The dipole moment μ_z of PH⁺ from energy bounds alone

PH⁺ has a bond of 1.43 Å, with z pointing from P to H. Ĥ is the Coulomb Hamiltonian of 5 electrons in all 10 6-31G orbitals outside a frozen core of 10 electrons, where Hartree–Fock (ROHF) fills 4σ² 5σ² 2π¹. Its rounded integrals define a finite-basis problem, not the continuum one. Energies are in mEh, with totals counted from E(ROHF) = −340.881 Eh. The spin-averaged Fock levels are 4σ −1111 (78% on P), 5σ −763 (73% on P), 2π −476/−324, 6σ −72, 7σ 96, 8σ 182, 3π 190/194 and 9σ 847. Percentages are uncertified weights of orbitals on atoms and, below, of vectors in excitations i → a of the ROHF determinant (only the largest are listed).

ψ is the lowest of 820 ²B₁ states (in C₂v), and A is the dipole moment μ_z, Σqz over all charges q, about the centre of nuclear charge (in D). Operators are projected on these states. Enclose ⟨A⟩ in ψ from the concavity of the lowest energy of Ĥ + λA, using a sharp floor under the second level and these trial states, found anew at each λ in fixed orbitals: configuration interaction truncated by excitation rank. Bounds are rounded outwards. Widths are taken from the printed bounds; other table entries, intermediate steps and diagnostics use unrounded values.

As exceptions, the worked example's bounds on ⟨A⟩, its δ, each λ* and ratios quoted in the text come from the printed numbers. The Ritz bound U is rounded up, and Temple's L down.

Shell by shell, ROHF gives 4.291 (frozen electrons) − 2×1.694 (4σ) − 2×0.097 (5σ) + 0.429 (2π) ≈ 1.14. A's spectrum lies between A₋ = −27.9 and A₊ = 24.3. With ψ as a trial state, the lowest ²B₁ level of Ĥ + λ(A − 1.1) obeys E₀(λ) ≤ E₀(0) + λ(⟨A⟩ − 1.1). So ⟨A⟩ is enclosed by a Ritz bound U ≥ E₀(0) and Temple's L = E − σ²/(β − E) ≤ E₀(±λ), where E and σ are a trial state's mean energy and spread. β is the second level (at λ = 0, 89% 5σ² → 2π²) rounded down, and is proved by an untimed Cholesky factorization after lifting the lowest state. λ is in mEh per D.

CISD (129 functions) has U = −45.27. At λ = 10, L = −52.602 − 56.169²/(265 + 52.602) ≈ −62.54, so ⟨A⟩ ≥ 1.1 + (−62.54 + 45.27)/10 ≈ −0.7. At λ = −10, L = −49.030 − 52.705²/(259 + 49.030) ≈ −58.05, so ⟨A⟩ ≤ 1.1 + (−45.27 + 58.05)/10 ≈ 2.4.
λ | E | σ | β | L | ⟨A⟩
−50 | −167.85 | 94.2 | 140 | −196.67 | ≤ 4.2
−20 | −63.48 | 60.0 | 243 | −75.22 | ≤ 2.6
−10 | −49.03 | 52.7 | 259 | −58.05 | ≤ 2.4
−5 | −45.79 | 51.0 | 264 | −54.19 | ≤ 2.9
−2 | −45.15 | 50.7 | 265 | −53.46 | ≤ 5.2
0 | −45.28 | 50.9 | 266 | −53.62 | –
2 | −45.84 | 51.4 | 267 | −54.30 | ≥ −3.5
5 | −47.53 | 52.7 | 267 | −56.36 | ≥ −1.2
10 | −52.60 | 56.2 | 265 | −62.54 | ≥ −0.7
20 | −71.38 | 67.3 | 254 | −85.30 | ≥ −1.0
50 | −199.44 | 115 | 127 | −240.24 | ≥ −2.8

Summed over excited states, the uncertified curvature −E₀″(0) is χ = 2×5.01²/471 (84% 5σ → 6σ) + 2×0.892²/660 (47% 5σ → 8σ) + 2×0.977²/719 (37% 5σ → 8σ) + … ≈ 0.115. If the uncertainty δ = U − L(0) = 8.35 and χ stayed constant, ±λ would give a width of 2δ/λ + χλ, which is least, 2.8, at λ* = √(16.70/0.115) ≈ 12. Of the actual 3.1, rounding aside, about 54% comes from the errors of L, 38% from curvature and the rest from the error of U.

For each trial space, trying round λ in a range set by λ*, the excitation gap and A's spread, and with the width in units of 0.217, the distance from ROHF's 1.138 to the uncertified true 0.921:
trial | dimension | ms each | δ | λ* | best λ tried | lower | upper | width
ROHF | 1 | <0.1 | 230 | 63 | ±20 | −14 | 17 | 140
CIS | 18 | 0.2 | 220 | 62 | ±50 | −7 | 8 | 69
CISD | 129 | 1 | 8.3 | 12 | ±10 | −0.7 | 2.4 | 14
CISDT | 408 | 12 | 6.0 | 10 | ±10 | −0.3 | 2.1 | 11
CISDTQ | 714 | 44 | 0.028 | 0.70 | ±0.5 | 0.83 | 1.01 | 0.83

From CISD to CISDTQ, δ shrinks 300-fold and the width 17-fold. The ROHF value, 1.138, is first excluded by CISDTQ, and that proves that correlation in this space lowers ⟨A⟩ by 0.12 to 0.31 D. ⟨A⟩ is positive, as CISDTQ is the first to prove. Of the uncertified shift, −0.217, changes of occupation (chiefly 4σ −0.033, 5σ −0.050, 2π +0.033, 6σ +0.028 and 3π +0.007) supply −0.009. The other −0.208 is off-diagonal, A_pq times the density matrix, with its largest terms from 5σ–6σ (2×3.94×(−0.0179) ≈ −0.14), 6σ–8σ (2×4.04×(−0.00755) ≈ −0.061) and 4σ–5σ (2×3.22×(−0.00740) ≈ −0.048).

Varying P–H, with new orbitals, CISDTQ gives:
P–H | ROHF value | β − U | δ | λ | lower | upper
1.20 Å | 1.32 | 324 | 0.021 | ±1 | 1.08 | 1.22
1.43 Å | 1.14 | 312 | 0.028 | ±0.5 | 0.83 | 1.01
1.70 Å | 1.05 | 246 | 0.051 | ±1 | 0.57 | 0.84
1.90 Å | 1.14 | 182 | 0.091 | ±1 | 0.41 | 0.78
2.30 Å | 1.73 | 102 | 0.29 | ±2 | 0.01 | 0.73